(A + E)⊗e pseudo-Jahn–Teller model with a state-dependent frequency and anharmonicity: lowest level of a sector

A level |s⟩ (σz = −1) and two degenerate levels |i⟩ (σz = +1) are mixed by two degenerate vibrations aᵢ. Their number of quanta, N = Σaᵢ†aᵢ, has no cut-off, and in units of one quantum
H = N + 0.1σz − 0.25σzN + 0.05N(N − 1) + 0.6Σᵢ(|s⟩⟨i| + |i⟩⟨s|)(aᵢ + aᵢ†).
Enclose the lowest energy E among the states that H connects to |s⟩ with no quanta.

Bounds are rounded outwards (lower ones down, upper ones up). Gaps, misses and percentage errors come from the printed numbers.

Rotations and reflections leave one state for each N: (Σaᵢ†²)ʲ on the starting state for N = 2j, and Σaᵢ†|i⟩⟨s| on that for N = 2j+1. Raising an |s⟩ state gives Σaᵢaᵢ† = N + 2 as the squared norm, and lowering it gives N. In this chain d(n) = ⟨n|H|n⟩ and β(n) = ⟨n−1|H|n⟩², counting sites from 0.
d(2j) = 2j − 0.1 + 0.25(2j) + 0.05(2j)(2j−1) = 0.2j² + 2.4j − 0.1, β(2j) = 0.36(2j).
d(2j+1) = (2j+1) + 0.1 − 0.25(2j+1) + 0.05(2j+1)(2j) = 0.2j² + 1.6j + 0.85, β(2j+1) = 0.36(2j+2).
Thus d = −0.1, 0.85, 2.5, 2.65, 5.5, 4.85, 8.9, 7.45, … and β = 0, 0.72, 0.72, 1.44, 1.44, 2.16, 2.16, 2.88, ….

For any weight q > 0, a link can lower the energy by at most qψ(n)² + (β/q)ψ(n−1)², by a completed square. So H ≥ diag R, with R(n) = d(n) − q(n) − β(n+1)/q(n+1) and q(0) = 0. The weights q(2j) = 1.25(2j) and q(2j+1) = 0.625(2j+2) give
R(2j) = 0.2j² + 2.4j − 0.1 − 1.25(2j) − 0.576 = 0.2j² − 0.1j − 0.676,
R(2j+1) = 0.2j² + 1.6j + 0.85 − 0.625(2j+2) − 0.288 = 0.2j² + 0.35j − 0.688.
So R = −0.676, −0.688, −0.576, −0.138, −0.076, … and E ≥ R(1) = −0.688.

Now keep sites 0 to 4 exact. For the tail, q(2j) = 1.25(2j) and q(2j+1) = 0.75(2j+2) give
R(2j) = 0.2j² + 2.4j − 0.1 − 1.25(2j) − 0.48 = 0.2j² − 0.1j − 0.58,
R(2j+1) = 0.2j² + 1.6j + 0.85 − 0.75(2j+2) − 0.288 = 0.2j² + 0.1j − 0.938.
Beyond site 4, R(n) ≥ R(5) = 0.062 ≥ x = −0.674, so there the pivots of H − x, eliminated inwards by p(n) = d(n) − x − β(n+1)/p(n+1), are at least q(n). From q(5) = 4.5, rounding down:
p(4): 6.174 − 2.16/4.5 → 5.694
p(3): 3.324 − 1.44/5.694 → 3.071
p(2): 3.174 − 1.44/3.071 → 2.705
p(1): 1.524 − 0.72/2.705 → 1.257
p(0): 0.574 − 0.72/1.257 → 0.001
All are positive, so E ≥ −0.674. The state ψ = (50, −34, 11, −4, 1) has Σψ² = 3794 and Σdψ² = −250 + 982.6 + 302.5 + 42.4 + 5.5 = 1083, and the links subtract 2(1700√0.72 + 374√0.72 + 44√1.44 + 4√1.44) ≥ 3634.8, so ⟨H⟩ ≤ (1083 − 3634.8)/3794 ≤ −0.672.

The coupling lowers the level by S = d(0) − E ≈ 0.573. Each row is a separate certificate, whose pivots keep more digits than the worked ones.
last site kept | lower (pivots) | upper (chain cut there) | gap/S | time
1 | −0.680 | −0.597 | 0.14 | 4 ms
2 | −0.674 | −0.661 | 0.023 | 4 ms
3 | −0.6732 | −0.6718 | 0.0024 | 4 ms
4 | −0.672946 | −0.672857 | 1.6e-4 | 4 ms
6 | −0.67293174 | −0.67293155 | 3.3e-7 | 4 ms
7 | −0.6729316953 | −0.6729316902 | 8.9e-9 | 3 ms

The bound −0.688 misses by 2.6% of S, of which 92.5% is ⟨R⟩ − R(1) and 7.5% the dropped squares. Uncertified, ⟨N⟩ ≈ 0.376 and ⟨σz⟩ ≈ −0.386.

Second-order perturbation theory about site 0 gives −0.1 − 0.72/0.95 ≈ −0.858, which is too low by 32% of S. Fourth order adds (0.72/0.95²)(0.72/0.95 − 0.72/2.6) ≈ 0.384, and the sum, −0.474, is too high by 35% of S.

With the couplings scaled by λ, new round weights, and the miss and S taken from each row's upper bound:
λ | bound from the least R | E | its miss/S
0.25 | −0.1563 | [−0.1460, −0.1459] | 23%
0.5 | −0.28000 | [−0.27096, −0.27095] | 5.3%
1.5 | −1.2980 | [−1.2074, −1.2073] | 8.2%
2 | −1.9020 | [−1.8531, −1.8530] | 2.8%
3 | −3.700 | [−3.482, −3.481] | 6.5%